A one-dimensional mixture of two Bose gases and one Fermi gas with contact repulsion

Spinless particles fill an infinite line, with ħ = 1, total density 1 and pair potentials λc δ(x − x′). We bound the ground-state energy per particle, E, at λ = 0.02, 0.1, 0.5 and 5.

Species | Density | Mass | c with A | c with B | c with C
A (boson) | 0.7 | 1 | 6 | 5 | 6
B (boson) | 0.2 | 5 | 5 | 5 | 1
C (fermion) | 0.1 | 1 | 6 | 1 | –

Bounds on E and e(γ) are rounded outwards (lower ones down, upper ones up). Gaps come from the printed numbers.

A Lieb–Liniger gas of density n, inverse mass μ and coupling g has the energy density μn³e(γ)/2, with γ = g/(μn). Here e rises from γ at weak coupling to π²/3, and is enclosed from its integral equation, at the unrounded γ. The lowest state of any symmetry is bosonic, so this is a lower bound for any set of species that share μ and g. Split H into such pieces, where the μ's of those that hold a species add to at most its 1/mass, and the g's of those that hold a pair to at most its λc. The pieces' energies add to a lower bound. Like fermions never meet, so their coupling counts as ∞.

λ | Piece | n | μ | g | γ | e(γ) ≥ | Energy
0.02 | ABC | 1 | 0.055 | 0.02 | 0.364 | 0.2790 | 0.00767
0.02 | AB | 0.9 | 0.145 | 0.055 | 0.421 | 0.3167 | 0.01674
0.02 | AC | 0.8 | 0.53 | 0.045 | 0.106 | 0.09218 | 0.01251
0.02 | C | 0.1 | 0.415 | ∞ | ∞ | 3.289 | 0.00068
So E ≥ 0.0376. Unused coupling: AB 0.025, AC 0.055, BB 0.025.
0.1 | ABC | 1 | 0.1 | 0.1 | 1.00 | 0.6391 | 0.0320
0.1 | AB | 0.9 | 0.095 | 0.1 | 1.17 | 0.7194 | 0.0249
0.1 | AC | 0.8 | 0.8 | 0.4 | 0.625 | 0.4402 | 0.0902
0.1 | B | 0.2 | 0.005 | 0.3 | 300 | 3.246 | 0.0001
0.1 | C | 0.1 | 0.1 | ∞ | ∞ | 3.289 | 0.0002
So E ≥ 0.147. Unused coupling: AB 0.3, AC 0.1.
0.5 | ABC | 1 | 0.14 | 0.5 | 3.57 | 1.491 | 0.1044
0.5 | AB | 0.9 | 0.0574 | 0.24 | 4.65 | 1.708 | 0.0357
0.5 | AC | 0.8 | 0.8 | 2.26 | 3.53 | 1.482 | 0.3035
0.5 | B | 0.2 | 0.0026 | 1.76 | 3380 | 3.285 | 0.00003
0.5 | C | 0.1 | 0.06 | ∞ | ∞ | 3.289 | 0.0001
So E ≥ 0.443. Unused coupling: AB 1.76, AC 0.24.
5 | ABC | 1 | 0.2 | 5 | 25.0 | 2.823 | 0.2823
5 | AC | 0.8 | 0.8 | 25 | 39.1 | 2.978 | 0.6099
So E ≥ 0.892. Unused coupling: AB 20, BB 20.

From above, a group of species shares one Lieb–Liniger wavefunction, with μ averaged over its particles and g over its pairs. Groups that overlap are independent, and add the mean field λc n n′ for each two of their species. Separate domains divide the line; n is then the density inside one, and its energy is weighted by its share.

λ | Group | Domain (share) | n | μ | g | γ | e(γ) ≤ | Energy
0.02 | AB | 1 (1) | 0.9 | 37/45 | 227/2025 | 0.151 | 0.12795 | 0.03835
0.02 | C | 1 (1) | 0.1 | 1 | ∞ | ∞ | 3.2899 | 0.00164
Mean field adds 0.00880, so E ≤ 0.0488.
0.1 | A | 1 (0.71) | 70/71 | 1 | 0.6 | 0.609 | 0.4309 | 0.1466
0.1 | B | 2 (0.29) | 20/29 | 0.2 | 0.5 | 3.63 | 1.504 | 0.0143
0.1 | C | 2 (0.29) | 10/29 | 1 | ∞ | ∞ | 3.290 | 0.0196
Mean field adds 0.0069, so E ≤ 0.188.
0.5 | A | 1 (0.77) | 10/11 | 1 | 3 | 3.30 | 1.428 | 0.4131
0.5 | B | 2 (0.23) | 20/23 | 0.2 | 2.5 | 14.4 | 2.548 | 0.0385
0.5 | C | 2 (0.23) | 10/23 | 1 | ∞ | ∞ | 3.290 | 0.0311
Mean field adds 0.0435, so E ≤ 0.527.
5 | A | 1 (0.76) | 35/38 | 1 | 30 | 32.6 | 2.922 | 0.8676
5 | B | 2 (0.13) | 20/13 | 0.2 | 25 | 81.3 | 3.134 | 0.1484
5 | C | 3 (0.11) | 10/11 | 1 | ∞ | ∞ | 3.290 | 0.1360
So E ≤ 1.152.

Method | λ = 0.02 | λ = 0.1 | λ = 0.5 | λ = 5
E ≥, pieces of one species (0.02 s per λ) | 0.0271 | 0.100 | 0.285 | 0.519
E ≥, pieces of up to two species (0.05 s) | 0.0362 | 0.140 | 0.421 | 0.822
E ≥, pieces of up to three species (0.06 s) | 0.0376 | 0.147 | 0.443 | 0.892
E ≤, all independent | 0.0500 | 0.215 | 0.856 | 6.220
E ≤, one group | 1.3818 | 1.382 | 1.382 | 1.382
E ≤, all apart | 0.0749 | 0.239 | 0.627 | 1.152
E ≤, best grouping | 0.0488 | 0.188 | 0.527 | 1.152
best gap/upper bound | 23% | 22% | 16% | 23%